Forces and potentials from energy bounds for ¹A₁, ³A₁ and ³B₂ in LiH₂³⁺ (isosceles triangle with apex angle 90°, R = 0.8 bohr)

Two electrons move in the continuum around fixed nuclei: H(1) and H(2) are each a distance R from Li, at an angle of 90°, where R = 0.8. In atomic units Ĥ = h₁ + h₂ + 1/r₁₂, with h = −∇²/2 − 1/r_H(1) − 3/r_Li − 1/r_H(2). Energies omit the nuclear repulsion, 2·3/0.8 + 1/1.131 ≈ 8.384. The point group is C2v, with H(1) at (0, 0.57, −0.34), Li at (0, 0, 0.23) and H(2) at (0, −0.57, −0.34). In each of the sectors ¹A₁ (totally symmetric), ³A₁ and ³B₂ (transforming like y), the levels are E₀ ≤ E₁ ≤ …, with each multiplet counted once. What does an enclosure of E₀ prove about the exact state?

Bounds are rounded outwards (lower ones and ρ down, upper ones up), and the factor 2λ + 2c − s is rounded up. Relative widths come from the printed numbers.

Certified lower bounds on the levels of h include −7.028 (1a₁), −3.132 (2a₁), −3.086 (1b₂), −2.303 (3a₁), −1.447 (4a₁), −1.446 (2b₂) and −1.348 (3b₂). Their sums bound the levels of Ĥ, as the repulsion is positive. Bazley's projection, 1/r₁₂ ≥ (Q r₁₂ Q)⁻¹ with Q spanned by the pairs of 27 orbitals, restores part of it:

sector | some low configurations without repulsion | Bazley's E₀ ≥ | Bazley's E₁ ≥
¹A₁ | (1a₁)² −14.056, 1a₁ 2a₁ −10.160, 1a₁ 3a₁ −9.331 | −12.375 | −9.096
³A₁ | 1a₁ 2a₁ −10.160, 1a₁ 3a₁ −9.331, 1a₁ 4a₁ −8.475 | −9.300 | −8.660
³B₂ | 1a₁ 1b₂ −10.114, 1a₁ 2b₂ −8.474, 1a₁ 3b₂ −8.376 | −9.244 | −8.048

A normalized ψ of K correlated Gaussians has λ = ⟨Ĥ⟩ and r = (Ĥ − λ)ψ. Even with half its kinetic energy, h is certified to stay above −11.8. So with T the electrons' kinetic energy and any s > 0, Ĥ + c ≥ (T + s)/2 for c = 23.6 + s/2. Given ρ ≤ E₁ and μ ≥ ⟨r|(Ĥ + c)⁻¹|r⟩, the weighted Temple inequality bounds λ − E₀ by ε = μ(ρ + c)/(ρ − λ). Where Bazley's bound on E₀ is closer, ε is the distance to that. The part χ of ψ orthogonal to the exact state lies above ρ and has ⟨χ|Ĥ − E₀|χ⟩ ≤ ε, so ‖χ‖² ≤ b = ε/(ρ − λ) and ⟨χ|T|χ⟩ ≤ τ = 2ε + (2λ + 2c − s)b. By hydrogen's inequality ⟨χ|1/r|χ⟩ ≤ ‖χ‖‖∇χ‖, its 1/r₁₂ is at most √(bτ), and its Σ1/r over both electrons twice that. For an operator A ≥ 0, √⟨A⟩ obeys the triangle inequality, so the exact mean lies between the two values (√⟨ψ|A|ψ⟩ ± √⟨χ|A|χ⟩)², once the larger is divided by 1 − b. Each step is rounded outwards, with μ covering the rounding of λ, and each ± has one more unit in its last digit for the rounding of the root before it.

¹A₁ has ρ = −9.096, s = 5 and c = 26.1. Some smaller bases give:

K | λ | μ | ε | b | τ | √(T in ψ) ± √τ | exact T
32 | −12.27918 | 0.000864 | 0.00462 | 0.00146 | 0.0424 | 2.797 ± 0.207 | [6.7, 9.1]
64 | −12.279501 | 6.71×10⁻⁵ | 0.000359 | 0.000113 | 0.00328 | 2.7972 ± 0.0574 | [7.50, 8.15]
128 | −12.2795236 | 5.59×10⁻⁶ | 0.0000299 | 9.40×10⁻⁶ | 0.000273 | 2.7972 ± 0.0167 | [7.73, 7.92]

At K = 256 (94 s), λ = −12.27952539 and μ = 8.20×10⁻⁷. Rounding up, ε = 0.00000438, b = 0.00000438/3.18352539 = 1.38×10⁻⁶, τ = 2·0.00000438 + 22.65·1.38×10⁻⁶ = 4.01×10⁻⁵ and √(bτ) = 7.44×10⁻⁶.

A | mean in ψ | its root ± √(bound in χ) | exact mean | relative width
T | 7.824563 | 2.79724 ± 0.00635 | [7.789, 7.861] | 0.92%
1/r₁₂ | 1.645274 | 1.28268 ± 0.00274 | [1.638, 1.653] | 0.91%
Σ1/r_H(1) | 2.626529 | 1.62066 ± 0.00387 | [2.614, 2.640] | 0.99%
Σ1/r_Li | 5.498768 | 2.34495 ± 0.00387 | [5.480, 5.517] | 0.67%

³A₁ has ρ = −8.66, s = 5 and c = 26.1. Some smaller bases give:

K | λ | μ | ε | b | τ | √(T in ψ) ± √τ | exact T
32 | −9.2877 | 0.00320 | 0.0123 | 0.0196 | 0.586 | 2.637 ± 0.767 | [3.4, 11.9]
64 | −9.28899 | 0.000351 | 0.00974 | 0.0155 | 0.464 | 2.637 ± 0.683 | [3.8, 11.2]
128 | −9.28912 | 4.70×10⁻⁵ | 0.00131 | 0.00209 | 0.0625 | 2.637 ± 0.251 | [5.6, 8.4]

At K = 256 (83 s), λ = −9.289136 and μ = 8.31×10⁻⁶. Rounding up, ε = 0.000231, b = 0.000231/0.629136 = 0.000368, τ = 2·0.000231 + 28.63·0.000368 = 0.0110 and √(bτ) = 0.00202.

A | mean in ψ | its root ± √(bound in χ) | exact mean | relative width
T | 6.9546 | 2.637 ± 0.106 | [6.4, 7.6] | 17%
1/r₁₂ | 0.82734 | 0.9096 ± 0.0451 | [0.74, 0.92] | 22%
Σ1/r_H(1) | 2.39635 | 1.5480 ± 0.0637 | [2.20, 2.60] | 17%
Σ1/r_Li | 4.09280 | 2.0231 ± 0.0637 | [3.83, 4.36] | 13%

³B₂ has ρ = −8.048, s = 5 and c = 26.1. Some smaller bases give:

K | λ | μ | ε | b | τ | √(T in ψ) ± √τ | exact T
32 | −9.2333 | 0.00162 | 0.0107 | 0.00903 | 0.281 | 2.573 ± 0.532 | [4.1, 9.8]
64 | −9.23395 | 0.000192 | 0.00293 | 0.00248 | 0.0772 | 2.573 ± 0.279 | [5.2, 8.2]
128 | −9.234019 | 2.33×10⁻⁵ | 0.000355 | 0.000300 | 0.00934 | 2.5733 ± 0.0968 | [6.13, 7.14]

At K = 256 (86 s), λ = −9.2340268 and μ = 3.34×10⁻⁶. Rounding up, ε = 0.0000509, b = 0.0000509/1.1860268 = 4.30×10⁻⁵, τ = 2·0.0000509 + 28.74·4.30×10⁻⁵ = 0.00134 and √(bτ) = 0.000241.

A | mean in ψ | its root ± √(bound in χ) | exact mean | relative width
T | 6.62198 | 2.5733 ± 0.0368 | [6.43, 6.82] | 5.9%
1/r₁₂ | 0.83860 | 0.9158 ± 0.0157 | [0.810, 0.868] | 6.9%
Σ1/r_H(1) | 2.44874 | 1.5648 ± 0.0221 | [2.37, 2.52] | 6.1%
Σ1/r_Li | 3.93237 | 1.9830 ± 0.0221 | [3.84, 4.03] | 4.8%

The total energy E is E₀ ∈ [λ − ε, λ] plus the centres' own [8.3838, 8.3839]. The virial theorem gives the force on a uniform stretch, −R dE/dR = E + ⟨T⟩:

state | E | E + ⟨T⟩ | dE/dR | the frame tends to
¹A₁ | [−3.8958, −3.8956] | [3.8932, 3.9654] | [−4.957, −4.866] | expand
³A₁ | [−0.9056, −0.9052] | [5.4944, 6.6948] | [−8.4, −6.8] | expand
³B₂ | [−0.8503, −0.8501] | [5.5797, 5.9699] | [−7.47, −6.97] | expand

The exact means are ordered (with overlapping ones in braces) as follows.
T: {³A₁, ³B₂} < ¹A₁
1/r₁₂: {³A₁, ³B₂} < ¹A₁
Σ1/r_H(1): {³A₁, ³B₂} < ¹A₁
Σ1/r_Li: {³A₁, ³B₂} < ¹A₁